A strict-correlation bound on the ground state of three electrons hopping on 5 sites of a body-centred cubic lattice

A finite lattice model has three spin-polarized electrons, at most one per site. With coordinates in units of 1/√3, the sites are A (1,0,0), B (0,1,1), C (2,1,1), D (1,0,2), E (1,2,2). The Coulomb pair energy 120/r is rounded to w = 120, 104, 73 at squared distances r² = 1, 4/3, 8/3. An attraction −w to each of B and D (−170 on the site itself) gives the rounded site energies v = A −224, B −290, C −224, D −290, E −224. With n_i counting the particles on site i, the Hamiltonian is Ĥ = T + Σ v_i n_i + W, where W is the total repulsion and T hops with amplitude −t = −5 along the bonds AB, AC, BD, BE, CD, CE. E₀ is its lowest eigenvalue.

Bounds are rounded outwards (lower ones down, upper ones up), and probabilities are rounded down. Gaps come from the printed numbers.

The pair energies are
    B   C   D   E
A 120 120 104  73
B     104 120 120
C         120 120
D             104

Upper bounds. Without hopping, a best configuration (list of occupied sites) is ABD, with repulsion 120 + 104 + 120 = 344 and site energy −804, so E₀ ≤ −460. A trial vector from diagonalizing 10 states gives E₀ ≤ −467.617, with ⟨n⟩ = A 0.25, B 0.99, C 0.52, D 1.00, E 0.25 (rounding makes them total 3.01). Gaps are relative to the 7.617 that hopping gains.

Lower bounds. For any potential u, Ĥ = (T + Σ (v_i + u_i) n_i) + (W − Σ u_i n_i). The first part describes free fermions, and is at least the sum of its lowest filled levels, which are rounded down here. The second is classical, and is at least its minimum over the 10 configurations.
1. Take u = 0. The filled levels sum to −295.582 − 285.547 − 230.490 = −811.619. The classical minimum is 281, at ADE. So E₀ ≥ −530.619 (gap 827%).
2. Take u = −v, which leaves bare hopping. The filled levels sum to −12.248 + 0.000 + 0.000 = −12.248. The classical minimum is 344 − 804 = −460, at ABD (tied with BCD and BDE). So E₀ ≥ −472.248 (gap 61%).
3. Take the mean field of the trial occupations, Σ_{j≠i} w_ij ⟨n_j⟩, rounded and shifted: u = (70, 1, 50, 0, 70). The filled levels sum to −294.815 − 284.771 − 176.016 = −755.602. The classical minimum is 313 − 190 = 123, at ACE. So E₀ ≥ −632.602 (gap 2166%).
4. Maximize over u, which is Kohn–Sham theory with the strictly correlated functional, and round: u = (0, 63, 0, 31, 0). The filled levels sum to −260.551 − 233.890 − 225.467 = −719.908. The classical minimum is 344 − 94 = 250, at ABD (tied with ABE, ADE, BCD and BDE). So E₀ ≥ −469.908 (gap 30%).

Before u is rounded, mixtures of the free ground states and of the classical minima share one density, A 0.25, B 0.82, C 0.69, D 0.99, E 0.25 (uncertified). The determinant of the filled levels is itself a trial state, with energy at most −458.0, which is worse than not hopping at all. The gap of 2.291 has two sources: the trial vector lies 1.880 above step 4's sum of levels and 0.411 above its classical minimum. Seven of the vector's likeliest configurations are
configuration | repulsion W | Σu | W − Σu above its minimum | probability
BCD | 104 + 120 + 120 = 344 | 94 | 0 | 0.507
ABD | 120 + 104 + 120 = 344 | 94 | 0 | 0.242
BDE | 120 + 120 + 104 = 344 | 94 | 0 | 0.242
ACD | 120 + 104 + 120 = 344 | 31 | 63 | 0.002
CDE | 120 + 120 + 104 = 344 | 31 | 63 | 0.002
ABC | 120 + 120 + 104 = 344 | 63 | 31 | 0.001
BCE | 104 + 120 + 120 = 344 | 63 | 31 | 0.001

Changing the hopping, with u optimized anew and each gap relative to that hopping's gain:
t | E₀ ≥, with u = 0 | E₀ ≥, best u | E₀ ≤ | gap
2 | −526.0 | −463.60 | −462.91 | 24%
5 | −530.7 | −469.908 | −467.617 | 30%
8 | −535.7 | −476.57 | −472.67 | 31%
20 | −558.7 | −504.52 | −496.10 | 23%
80 | −696.4 | −648.92 | −636.13 | 7.3%
200 | −987.5 | −940.28 | −927.80 | 2.7%